A parabolic quantum dot with Dresselhaus coupling in a magnetic field

An electron in the continuum plane has H = ½π² + ½r² + 1.25(σ_xπ_x − σ_yπ_y) − 0.1σ_z, with π = p + 0.75(−y, x) for a field B = 1.5, Pauli matrices σ and ħ = m = e = 1. Enclose E, the lowest level with J = L_z − σ_z/2 = 3/2.

Bounds, including intermediate ones, are rounded outwards (lower ones down, upper ones up). Relative gaps and percentages come from the printed numbers.

The Fock–Darwin frequencies are Ω = √(1 + 0.5625) = 1.25 and Ω ± B/2 = 2 and 0.5. With n₊ and n₋ circular quanta, L_z = n₊ − n₋ and the energy is 1.25 + 2n₊ + ½n₋ − 0.1σ_z. The coupling raises n₊ while turning ↓ to ↑, with the squared element (1.25·2)²(n₊ + 1)/1.25 = 5(n₊ + 1), and raises n₋ while turning ↑ to ↓, with 0.3125(n₋ + 1). The sector is a chain with energies aᵢ and bonds bᵢ from i to i + 1:
i | n₊, n₋, spin | aᵢ | bᵢ²
0 | 1, 0, ↓ | 3.35 | 10
1 | 2, 0, ↑ | 5.15 | 0.3125
2 | 2, 1, ↓ | 5.85 | 15
3 | 3, 1, ↑ | 7.65 | 0.625
4 | 3, 2, ↓ | 8.35 | 20
5 | 4, 2, ↑ | 10.15 | 0.9375
6 | 4, 3, ↓ | 10.85 | 25
7 | 5, 3, ↑ | 12.65 | 1.25

Read as a gauge field, the coupling costs 1.5625, and the diamagnetic inequality gives H ≥ 1 − 1.5625 − 0.1 = −0.6625. Completing a square on each mode instead leaves 1.25 + 0.1 − 2.5 for ↓ and 1.25 − 0.1 − 0.625 for ↑, so H ≥ −1.15.

Cutting the chain gives upper bounds. For lower bounds, Cauchy–Schwarz trades each bond b of the tail for shifts −w and −b²/w of its two sites. If the tail then stays above ε, there are at most as many levels below ε as negative pivots dᵢ = aᵢ − ε − bᵢ²/dᵢ₊₁.

Keep 3 sites, with w alternating between 2.3 and 0.13 from b₂ on. Site 3 becomes 7.65 − 0.13 − 15/2.3 ≥ 0.998, and site 4 becomes 8.35 − 2.3 − 0.625/0.13 ≥ 1.242. Every two sites these rise by 0.33 and 0.096. At ε = 0.918:
  d₂ = 4.932 − 2.3 ≈ 2.632
  d₁ = 4.232 − 0.3125/2.632 ≈ 4.11327
  d₀ = 2.432 − 10/4.11327 ≈ 0.00084
With no negative pivots, E ≥ 0.918. The plain cut at ε = 0.939 has
  d₂ = 4.911
  d₁ = 4.211 − 0.3125/4.911 ≈ 4.14737
  d₀ = 2.411 − 10/4.14737 ≈ −0.00017
With one negative pivot, E ≤ 0.939.

Keep 6 sites, with w alternating between 0.13 and 2.2 from b₅ on. Site 6 becomes 10.85 − 2.2 − 0.9375/0.13 ≥ 1.4384615, and site 7 becomes 12.65 − 0.13 − 25/2.2 ≥ 1.1563636. Every two sites these rise by 0.096 and 0.23. At ε = 0.9190307:
  d₅ = 9.2309693 − 0.13 ≈ 9.101
  d₄ = 7.4309693 − 20/9.101 ≈ 5.2334
  d₃ = 6.7309693 − 0.625/5.2334 ≈ 6.6115441
  d₂ = 4.9309693 − 15/6.6115441 ≈ 2.66221033
  d₁ = 4.2309693 − 0.3125/2.66221033 ≈ 4.113585637
  d₀ = 2.4309693 − 10/4.113585637 ≈ 0.000000096
With no negative pivots, E ≥ 0.9190307. The plain cut at ε = 0.9190347 has
  d₅ = 9.2309653
  d₄ = 7.4309653 − 20/9.230965 ≈ 5.26434
  d₃ = 6.7309653 − 0.625/5.26434 ≈ 6.612242
  d₂ = 4.9309653 − 15/6.612242 ≈ 2.6624458
  d₁ = 4.2309653 − 0.3125/2.6624458 ≈ 4.11359202
  d₀ = 2.4309653 − 10/4.11359202 ≈ −0.00000013
With one negative pivot, E ≤ 0.9190347.

In exact arithmetic, with gaps relative to the oscillator energy 1.25:
sites | first w | lower | upper | relative gap | seconds
1 | 2.5 | 0.8 | 3.4 | 2.1 | 0.04
2 | 0.13 | 0.914 | 0.963 | 0.039 | 0.04
3 | 2.3 | 0.918 | 0.939 | 0.017 | 0.04
4 | 0.13 | 0.91897 | 0.91967 | 5.6e-4 | 0.04
5 | 2.2 | 0.91903 | 0.91923 | 1.6e-4 | 0.04
6 | 0.13 | 0.9190307 | 0.9190347 | 3.2e-6 | 0.04
8 | 0.13 | 0.919031044 | 0.919031056 | 9.6e-9 | 0.04

The eigenstate's weights on sites 0 to 5 are about 0.6149, 0.3634, 0.0160, 0.0055, 1.3e-4 and 3.0e-5 (uncertified). They give ⟨σ_z⟩ ≈ −0.262. Second-order perturbation theory from site 0 gives 3.35 − 10/1.8 ≈ −2.206, which is below the best lower bound by 250% of 1.25.

The lowest level at six values of J:
J | without the coupling | lower | upper
3/2 | 3.35 | 0.91903 | 0.91904
1/2 | 1.35 | −0.20369 | −0.20368
−1/2 | 1.15 | 0.06590 | 0.06591
−3/2 | 1.65 | 0.39218 | 0.39219
−5/2 | 2.15 | 0.74633 | 0.74634
−7/2 | 2.65 | 1.11796 | 1.11797
Of these, J = 1/2 is the lowest.